Proving Temple's hypothesis for ¹Σ⁺, ³Σ⁺ and ³Π in Be₂H⁷⁺ (line, R = 1.5 bohr)

Two electrons move in the continuum around fixed nuclei: Be(1), Be(2) and H lie on a line in that order, with spacing R, where R = 1.5. In atomic units Ĥ = h₁ + h₂ + 1/r₁₂, with h = −∇²/2 − 4/r_Be(1) − 4/r_Be(2) − 1/r_H. Energies omit the nuclear repulsion, 4/1.5 + 16/1.5 + 4/3 ≈ 14.667. The point group is C∞v, of whose rotations about the z axis only multiples of 45° are used to sort the states. In each of the sectors ¹Σ⁺ (totally symmetric), ³Σ⁺ and ³Π (transforming like x), the levels are E₀ ≤ E₁ ≤ …, with each multiplet counted once. How much repulsion must a bound on E₁ keep for Temple's inequality to bound E₀?

Bounds are rounded outwards (lower ones and ρ down, upper ones up). Gaps and widths come from the printed numbers, and the gaps are rounded up.

For a normalized ψ of K symmetrized correlated Gaussians, λ = ⟨Ĥ⟩ is an upper bound and r = (Ĥ − λ)ψ is the residual. If λ < ρ ≤ E₁, then (Ĥ − E₀)(Ĥ − ρ) ≥ 0, which gives Temple's E₀ ≥ λ − ‖r‖²/(ρ − λ). Even with half its kinetic energy, h is certified to stay above −23. So with T the electrons' kinetic energy and any s > 0, Ĥ + c ≥ (T + s)/2 for c = 46 + s/2. Dividing the product by Ĥ + c discounts the residual's short wavelengths, and gives the weighted bound E₀ ≥ λ − μ(ρ + c)/(ρ − λ) for a certified μ ≥ 2⟨r|(T + s)⁻¹|r⟩. Both norms are rounded up far enough to cover the rounding of λ.

The states of h below −2.54 are counted by the eigenvalues above 1 of its Birman–Schwinger kernel. Expanding that in 1518 Sturmians, with a bound on the rest, shows that eigenvalue number 19 is at most 0.963, so there are only 18: 8×σ + 4×π + δ. Gaussian orbitals |i⟩ approximate those, and 2×π + 4×σ more, marked °, allow for correlation. Bounds on their residuals prove h ≥ Σ eᵢ|i⟩⟨i| − 2.54(1 − P), where P projects on all 26. These are the main ones used below, with their radius about the centre of charge, their mean inverse distance from each kind of centre (which shows where they sit) and their e:

orbital | √⟨r²⟩ | ⟨1/r_Be(1)⟩ | ⟨1/r_Be(2)⟩ | ⟨1/r_H⟩ | e
1σ | 0.713 | 1.16 | 3.43 | 0.60 | −11.417
2σ | 1.02 | 3.50 | 1.25 | 0.39 | −10.961
3σ | 1.00 | 1.21 | 1.24 | 0.53 | −5.490
1π | 1.18 | 0.86 | 0.99 | 0.47 | −5.205
4σ | 1.6 | 0.50 | 1.13 | 0.99 | −4.721
2π | 1.5 | 0.90 | 0.84 | 0.48 | −4.118
3π | 2.3 | 0.49 | 0.60 | 0.47 | −2.903
7σ | 2.1 | 0.67 | 0.68 | 0.41 | −2.754
8σ | 2.7 | 0.41 | 0.66 | 0.55 | −2.637
11σ° | 1.7 | 1.48 | 1.46 | 0.53 | −0.918
6π° | 1.7 | 1.11 | 1.23 | 0.44 | −0.911
12σ° | 1.6 | 0.74 | 3.50 | 0.61 | −0.349

Without repulsion a configuration has its bare energy, the sum of its e. A state with an electron outside P is only known to lie above −11.417 − 2.54 = −13.957, a ceiling on every bound from these orbitals. Bazley's projection restores part of the repulsion: by Cauchy–Schwarz, 1/r₁₂ is at least the operator that is (Q r₁₂ Q)⁻¹ on a set Q of configurations and 0 elsewhere, so that replacement lowers every level. A bound is set either by an eigenvalue of the matrix inside Q or by something left outside. Q starts from the lowest two configurations. Each later step adds the lowest one outside if that holds the bound down, and otherwise the one that gains most at that step. The first few give a certificate: with their bare energies D on a diagonal and a rounded matrix M ≥ Q r₁₂ Q, completing squares in D + M⁻¹ − x leaves as many negative ones as there are eigenvalues below x. That is done with the exact M⁻¹ and shown rounded, without terms under 0.0005, and rounding M and x can leave it a little below the table's row for the same configurations. The conclusions use each table's last row, and not these short certificates. Each table also shows how far below λ the two bounds on E₀ fall with that ρ, rounded up.

¹Σ⁺ has 12·13/2 (σ⊗σ) + 6·7/2 (π⊗π) + 1·2/2 (δ⊗δ) = 100 configurations. With K = 256 (28 s), λ = −21.751890, ‖r‖² = 1.34, s = 10, c = 51 and μ = 5.28×10⁻⁶.

added to Q | its bare energy | ρ set by | ρ | ρ − λ | Temple gap | weighted gap
nothing |  | 1σ 2σ | −22.378 | −0.626110 | no bound | no bound
(1σ)² | −11.417 − 11.417 = −22.834 | (2σ)² | −21.922 | −0.170110 | no bound | no bound
1σ 2σ | −11.417 − 10.961 = −22.378 | Q's matrix | −21.796 | −0.044110 | no bound | no bound
(2σ)² | −10.961 − 10.961 = −21.922 | Q's matrix | −20.811 | 0.940890 | 1.43 | 0.000170
1σ 4σ | −11.417 − 4.721 = −16.138 | Q's matrix | −20.778 | 0.973890 | 1.38 | 0.000164
1σ 12σ° | −11.417 − 0.349 = −11.766 | Q's matrix | −20.750 | 1.001890 | 1.34 | 0.000160
1σ 8σ | −11.417 − 2.637 = −14.054 | Q's matrix | −20.723 | 1.028890 | 1.31 | 0.000156
all 100 |  | Q's matrix | −20.516 | 1.235890 | 1.09 | 0.000131

In this order it takes three configurations to lift ρ above λ. For the first three, with x = −20.817:

rows of M | rows of M⁻¹, to four decimals | diagonal of D + M⁻¹ − x
0.801  −0.340  0.263 | 1.5230  0.4043  −0.3137 | −0.4940
−0.340  1.007  −0.353 | 0.4043  1.2763  0.4188 | −0.2847
0.263  −0.353  0.822 | −0.3137  0.4188  1.4967 | 0.3917

The quadratic form is about −0.494(v₁ − 0.818v₂ + 0.635v₃)² + 0.591(v₃ + 0.274v₂)² + 0.0018v₂². Outside Q nothing is below 1σ 3σ at −16.907, so E₁ ≥ −20.817, against the table's −20.811.

³Σ⁺ has 12·11/2 (σ⊗σ) + 6·5/2 (π⊗π) = 81 configurations. With K = 256 (27 s), λ = −21.6811154, ‖r‖² = 1.24, s = 10, c = 51 and μ = 2.44×10⁻⁶.

added to Q | its bare energy | ρ set by | ρ | ρ − λ | Temple gap | weighted gap
nothing |  | 1σ 3σ | −16.907 | 4.7741154 | 0.260 | 0.0000175
1σ 2σ | −11.417 − 10.961 = −22.378 | 1σ 3σ | −16.907 | 4.7741154 | 0.260 | 0.0000175
1σ 3σ | −11.417 − 5.490 = −16.907 | 2σ 3σ | −16.451 | 5.2301154 | 0.238 | 0.0000162
2σ 3σ | −10.961 − 5.490 = −16.451 | 1σ 4σ | −16.138 | 5.5431154 | 0.224 | 0.0000154
1σ 4σ | −11.417 − 4.721 = −16.138 | Q's matrix | −16.058 | 5.6231154 | 0.221 | 0.0000152
1σ 7σ | −11.417 − 2.754 = −14.171 | Q's matrix | −16.043 | 5.6381154 | 0.220 | 0.0000152
1σ 11σ° | −11.417 − 0.918 = −12.335 | Q's matrix | −16.035 | 5.6461154 | 0.220 | 0.0000152
all 81 |  | Q's matrix | −15.970 | 5.7111154 | 0.218 | 0.0000150

Dropping the repulsion already gives ρ > λ. For the first three, with x = −16.06:

rows of M | rows of M⁻¹, to four decimals | diagonal of D + M⁻¹ − x
1.534  −0.065  −0.201 | 0.6672  0.0384  0.1046 | −5.6508
−0.065  1.181  −0.019 | 0.0384  0.8492  0.0185 | 0.0022
−0.201  −0.019  1.289 | 0.1046  0.0185  0.7924 | 0.4014

The quadratic form is about −5.651(v₁ − 0.007v₂ − 0.019v₃)² + 0.403(v₃ + 0.048v₂)² + 0.0015v₂². Outside Q nothing is below 1σ 4σ at −16.138, so E₁ ≥ −16.138.

³Π has 12·6 (σ⊗π) + 6·1 (π⊗δ) = 78 configurations. With K = 256 (46 s), λ = −15.78643, ‖r‖² = 2.30, s = 10, c = 51 and μ = 6.84×10⁻⁵. This ψ also reaches ³Φ, which Bazley's bound puts above −13.957.

added to Q | its bare energy | ρ set by | ρ | ρ − λ | Temple gap | weighted gap
nothing |  | 2σ 1π | −16.166 | −0.37957 | no bound | no bound
1σ 1π | −11.417 − 5.205 = −16.622 | Q's matrix | −15.873 | −0.08657 | no bound | no bound
2σ 1π | −10.961 − 5.205 = −16.166 | 1σ 2π | −15.535 | 0.25143 | 9.15 | 0.00965
1σ 2π | −11.417 − 4.118 = −15.535 | Q's matrix | −15.460 | 0.32643 | 7.05 | 0.00745
2σ 3π | −10.961 − 2.903 = −13.864 | Q's matrix | −15.447 | 0.33943 | 6.78 | 0.00717
3σ 2π | −5.490 − 4.118 = −9.608 | Q's matrix | −15.441 | 0.34543 | 6.66 | 0.00705
2σ 6π° | −10.961 − 0.911 = −11.872 | Q's matrix | −15.435 | 0.35143 | 6.55 | 0.00693
all 78 |  | Q's matrix | −15.411 | 0.37543 | 6.13 | 0.00649

In this order it takes two configurations to lift ρ above λ. For the first three, with x = −15.461:

rows of M | rows of M⁻¹, to four decimals | diagonal of D + M⁻¹ − x
1.336  −0.053  −0.179 | 0.7627  0.0423  0.0934 | −0.3983
−0.053  1.417  −0.209 | 0.0423  0.7223  0.1018 | 0.0173
−0.179  −0.209  1.557 | 0.0934  0.1018  0.6667 | 0.5927

The quadratic form is about 0.593(v₃ + 0.158v₁ + 0.172v₂)² − 0.413(v₁ − 0.064v₂)² + 0.0015v₂². Outside Q nothing is below 2σ 2π at −15.079, so E₁ ≥ −15.461, against the table's −15.460.

Below, E₀ is enclosed by λ and the smallest gap. Separate Ritz calculations bound E₁ from above. The width of E₀'s enclosure is given relative to the ionization energy (the ion's ground energy, from a separate trial function, less this level's upper bound: −11.415 + 21.751 = 10.336 for ¹Σ⁺, −11.415 + 21.681 = 10.266 for ³Σ⁺, −11.415 + 15.786 = 4.371 for ³Π).

sector | leading configurations of E₀ → E₁ (uncertified) | E₀ | width | E₁ | E₁ − E₀
¹Σ⁺ | (1σ)² (44%) → (1σ)² (52%) | [−21.752021, −21.751890] | 0.0013% | [−20.516, −20.299] | [1.235, 1.454]
³Σ⁺ | 1σ 2σ (over 99%) → 1σ 3σ (98%) | [−21.6811304, −21.6811154] | 0.00015% | [−15.97, −15.940] | [5.711, 5.742]
³Π | 1σ 1π (96%) → 2σ 1π (93%) | [−15.79292, −15.78643] | 0.15% | [−15.411, −15.385] | [0.375, 0.408]

The second Ritz value of ψ's Gaussians, −15.869 in ³Σ⁺ and −15.378 in ³Π, is above E₁ and would be a false ρ. The lowest triplet is ³Σ⁺, as the same methods give ³Π ≥ −15.79292, ³Δ ≥ −14.080 and at least −13.957 in every other sector.